A donor in a prolate valley

The masses along x, y and z are 1, 1 and 2. In effective atomic units H = ½p_x² + ½p_y² + 0.25p_z² − 1/r. Enclose E, the third level with L_z = m = 0 and even parity under z → −z, in the 3D continuum.

Bounds are rounded outwards (lower ones down, upper ones up). Gaps and percentages come from the printed numbers.

Lowering every inverse mass to 0.5 leaves a Coulomb level with n = 3, so E ≥ −1/(2·0.5·3²) ≥ −0.11112.

To prove E ≥ ε, show that H − ε has at most two negative eigenvalues. For a share t of the kinetic energy, write H − ε = [t(p² + λ²)/2 − 1/r] + W. The bracket is diagonal in the Sturmians, which are Coulomb functions with the common exponent λ and ⟨1/r⟩ = 1. Its entries are tλn − 1, with n = radial nodes + ℓ + 1, so only the first few are negative. W is a sum of squares ‖Xψ‖². Projecting each Xψ on a few Sturmians can only lower it, and leaves a finite matrix (Bazley–Fox).

Take t = 0.5, λ = 0.59 and ε = −0.08703, so that W = 0.25(p_x² + p_y²) + 0.000005. Drop the last term, which is positive. Let c₁ to c₁₂ be ψ's coefficients on (nℓ) = 1s, 2s, 3s, 3d, 4s, 4d, 5s, 5d, 5g, 6s, 6d, 6g. The bracket is nonnegative on all others, and on these it gives
  −0.705c₁² − 0.41c₂² − 0.115c₃² − 0.115c₄² + 0.18c₅² + 0.18c₆² + 0.475c₇² + 0.475c₈² + 0.475c₉² + 0.77c₁₀² + 0.77c₁₁² + 0.77c₁₂².
Projected on n ≤ 5, the term in p_x² + p_y² adds
  0.09552(c₁ + (31√2/68)c₂ − (3√3/34)c₃ + (21√6/68)c₄ − (4/17)c₅ + (7/17)c₆ − (5√5/34)c₇ + (5√14/68)c₈ − (5√6/68)c₁₀ + (√21/34)c₁₁)²
  + 0.1345(c₂ + (25√6/93)c₃ − (5√3/93)c₄ − (8√2/31)c₅ + (14√2/31)c₆ − (5√10/31)c₇ + (5√7/31)c₈ − (5√3/31)c₁₀ + (√42/31)c₁₁)²
  + 0.1586(c₃ − (√2/10)c₄ + (3√3/10)c₅ − (3√3/50)c₆ − (√15/5)c₇ + (√42/10)c₈ − (3√2/10)c₁₀ + (3√7/25)c₁₁)²
  + 0.1475(c₄ + (2√6/15)c₆ − (√21/21)c₈ + (2√105/21)c₉ − (√14/35)c₁₁ + (√42/21)c₁₂)²
  + 0.1475(c₅ − (1/5)c₆ − (√6/3)c₁₀ + (2√21/15)c₁₁)²
  + 0.1416(c₆ − (√21/14)c₁₁ + (5√7/14)c₁₂)².
The sum has the diagonal −0.609, −0.236, 0.104, 0.0915, 0.394, 0.416, 0.615, 0.580, 0.615, 0.910, 0.866, 0.910. Eliminating c₁₂ down to c₁ gives the pivots 0.910, 0.863, 0.898, 0.613, 0.572, 0.585, 0.382, 0.348, 0.047, −0.0013, 2.26, −0.808. With only two negative pivots, E ≥ −0.08703.

Now every square is projected on n ≤ N + 1 and ℓ ≤ max ℓ + 1. The upper bound is Rayleigh–Ritz's on n ≤ N, with its own λ, and both are checked in interval arithmetic.
N | max ℓ | functions | λ | t | lower | upper | gap/binding | seconds, given λ
3 | 2 | 4 | 0.6 | 0.5 | −0.091 | −0.0760 | 0.19 | 0.03
5 | 4 | 9 | 0.6 | 0.46 | −0.0836 | −0.07930 | 0.054 | 0.03
7 | 6 | 16 | 0.6 | 0.45 | −0.0812 | −0.07969 | 0.019 | 0.03
10 | 9 | 30 | 0.6 | 0.44 | −0.08025 | −0.079765 | 0.0061 | 0.03
14 | 10 | 54 | 0.6 | 0.44 | −0.07995 | −0.079775 | 0.0022 | 0.04
20 | 12 | 98 | 0.6 | 0.44 | −0.079837 | −0.0797768 | 7.5e-4 | 0.03
28 | 15 | 168 | 0.6 | 0.44 | −0.079800 | −0.0797771 | 2.9e-4 | 0.06
40 | 19 | 310 | 0.6 | 0.44 | −0.0797850 | −0.0797771 | 9.9e-5 | 0.2
56 | 24 | 572 | 0.6 | 0.44 | −0.0797801 | −0.0797772 | 3.6e-5 | 0.5
The binding energy obeys 0.0797772 ≤ −E ≤ 0.0797801, and relative gaps use its lower end. The earlier lower bounds fall short of the best upper one by 39% (heaviest mass) and 9.1% (the worked projection).

At N = 40 and ε = −0.0797850, W = 0.28(p_x² + p_y²) + 0.03p_z² + 0.000585. Without the term in p_x² + p_y², the bound is −0.122; without p_z², the bound is −0.0849.

Keeping only the lowest angular momenta, at N = 40 and the same λ, with t searched afresh:
max ℓ | its weight in ψ at N = 56 (uncertified) | lower | upper
0 | 0.15642 | −0.171 | −0.066
2 | 0.81047 | −0.0809 | −0.0774
4 | 0.03227 | −0.079817 | −0.07967
6 | 8.2e-4 | −0.0797858 | −0.0797743
8 | 1.8e-5 | −0.0797851 | −0.0797771

The best Ritz function's moments (uncertified) are ⟨1/r⟩ ≈ 0.160, ⟨x² + y²⟩ ≈ 28.6, ⟨z²⟩ ≈ 40.8, ⟨p_x² + p_y²⟩ ≈ 0.0822 and ⟨p_z²⟩ ≈ 0.155.

Other levels, bounded the same way:
sector | level | lower | upper | level − E ≥ | ≤
m = 0, odd in z | 1 | −0.185558 | −0.185557 | −0.105781 | −0.105776
m = 1, even in z | 1 | −0.141712 | −0.141700 | −0.061935 | −0.061919
m = 1, odd in z | 1 | −0.073083 | −0.073079 | 0.006694 | 0.006702
m = 0, even in z | 1 | −0.620761 | −0.620710 | −0.540984 | −0.540929

Varying the mass along z:
mass along z | binding at least | at most
0.6 | 0.048061 | 0.048065
1.4 | 0.066678 | 0.066681
2 | 0.079777 | 0.079781
2.8 | 0.093510 | 0.093516